Is there a gap in a qutrit chain with the moves 02 ↔ 11 ↔ 20 and 12 ↔ 21?

Each site of an infinite chain has the states |0⟩, |1⟩, |2⟩, and H = Σhᵢ, where hᵢ acts on 2 consecutive sites as P₁ + P₂ + P₃, with orthogonal projectors on
P₁: 3|02⟩ − |11⟩ + |20⟩
P₂: 2|12⟩ − 3|21⟩
P₃: the span of |01⟩, |10⟩, |22⟩
Bound Δ, the infimum of the positive spectrum over all finite defects and domain walls between zero-energy states.

All bounds are rounded outwards (lower ones down, upper ones up). The percentage width comes from the printed bounds, as does the percentage after “at least”, which is rounded down.

The moves conserve the count N(1) + 2N(2). Up to period 3, the repeating pattern on which no term acts is 0.

Upper bounds. H maps a finite defect in such patterns only to other shapes and positions of it, and any positive level among these is at least Δ (z is the Bloch phase per step, tried at ±1). A search of hundreds of defects for low levels gave these examples:
- …000 1 000… cannot move. On it H = 2.
- …000 2 000… and …000 11 000… form a closed class, which travels in steps of 1. On it 11H = [[10+3z+3z⁻¹,−3−z⁻¹], [−3−z,23]]. At z = −1 the lowest level is (27 − √377)/22 ≤ 0.344706.

On 3 sites, h₁+h₂ splits the strings on which it acts into connected classes:
001 (and 1 more with this spectrum): 1
002 011 020 110 200: [[9,−3,3,0,0], [−3,12,−1,0,0], [3,−1,10,−3,3], [0,0,−3,12,−1], [0,0,3,−1,1]]/11, characteristic polynomial x(11x² − 19x + 7)(11x² − 25x + 13), eigenvalues 0, (19 − √53)/22, (25 − √53)/22, (19 + √53)/22, (25 + √53)/22
010 (and 2 more with this spectrum): 2
012 021 102 111 120 201 210: [[187,−66,0,0,0,0,0], [−66,216,0,−39,0,39,0], [0,0,260,−39,39,0,0], [0,−39,−39,26,−13,−13,0], [0,0,39,−13,57,0,−66], [0,39,0,−13,0,156,0], [0,0,0,0,−66,0,242]]/143, eigenvalues 0.0652, 0.220, 0.827, 1.17, …
022 112 121 202 211 220: [[260,−39,0,39,0,0], [−39,57,−66,−13,0,0], [0,−66,143,0,−66,0], [39,−13,0,130,−39,39], [0,0,−66,−39,112,−13], [0,0,0,39,−13,156]]/143, eigenvalues 0.0189, 0.488, 0.749, 1.25, …
122 212 221: [[17,−6,0], [−6,13,−6], [0,−6,22]]/13, eigenvalues 7/13, 19/13, 2

A short certificate, checked exactly, is M = 0.12{h₁,h₂} + 0.5{h₂,h₃} + 0.38{h₃,h₄} + 0.4{h₁,h₃} + 0.6{h₂,h₄} + {h₁,h₄} + ΣᵢΣ_P aᵢ(P) Pᵢ ≥ 0, where h = ΣP:
projector | a₁, a₂, a₃, a₄ | 1 − Σa
P₁ | 0.08, 0.35, 0.3, 0.1 | 0.17
P₂ | 0.04, 0.31, 0.4, 0.08 | 0.17
P₃ | 0.05, 0.23, 0.46, 0.09 | 0.17
The anticommutators have total weight 1 at each distance up to 3, as in H², and farther terms commute and have products ≥ 0. So the translates of M add up to at most H² − 0.17H, and Δ ≥ 0.17.

Lower bounds. Let εₘ be the least nonzero level of m consecutive terms with open ends. Terms more than 1 apart commute, so their products are ≥ 0, and ‖h‖ ≤ 1. Squaring the block and adding its translates, as Knabe did, then gives Δ ≥ (mεₘ − 1)/(m − 1), which no length below makes positive. Gosset and Mozgunov's weights j(m + 1 − j) on the terms give (35/32)(ε₅ − 1/7) at m = 5. More flexibly, a semidefinite program makes Σᵢⱼhᵢhⱼ/(m − |i − j|) − γΣhᵢ/m + Y⊗1 − 1⊗Y ≥ 0 on the block, where Y acts on the excited states of m − 1 terms, within each class of strings that they connect. Over all translates Y cancels and only distant products are missing, so H² ≥ γH and Δ ≥ γ.
m | largest matrix | εₘ ≥ | in the class of | Gosset–Mozgunov | unknowns in Y | γ | seconds
2 | 7 | 0.0188 | 022 | none | 5 | fails (≈ −0.83) | 0.02
3 | 19 | 0.0560 | 0122 | none | 70 | 0.158 | 0.06
4 | 51 | 0.1004 | 00222 | none | 556 | 0.266 | 0.2
5 | 141 | 0.1488 | 001222 | 0.0065 | 4480 | 0.344705 | 10

What mattered at m = 4. Each version of that inequality is limited by a worst block state (uncertified), whose products at distance 0, 1, … add up to about the best γ, in units of its energy. With Y = 0 it has 18, 44, 30, 8% of its energy on successive terms, whereas Y forces equal shares.
version | % of its energy in the leading parts of h | products by distance | γ
Y = 0 | P₁: 47, P₃: 27, P₂: 26 | 1.000, −1.407, 0.333, 0.012 | none
no products beyond distance 1 | P₂: 45, P₁: 28, P₃: 27 | 1.000, −1.141 | none
full | P₂: 49, P₁: 28, P₃: 23 | 1.000, −1.071, 0.289, 0.048 | 0.266

So 0.344705 ≤ Δ ≤ 0.344706, a width of under 0.001% of the upper bound. The level ε₅ ≤ 0.1489, with 15, 35, 24, 20, 6% of its energy on successive terms, lies at least 56% below Δ: the ends put it inside the bulk gap.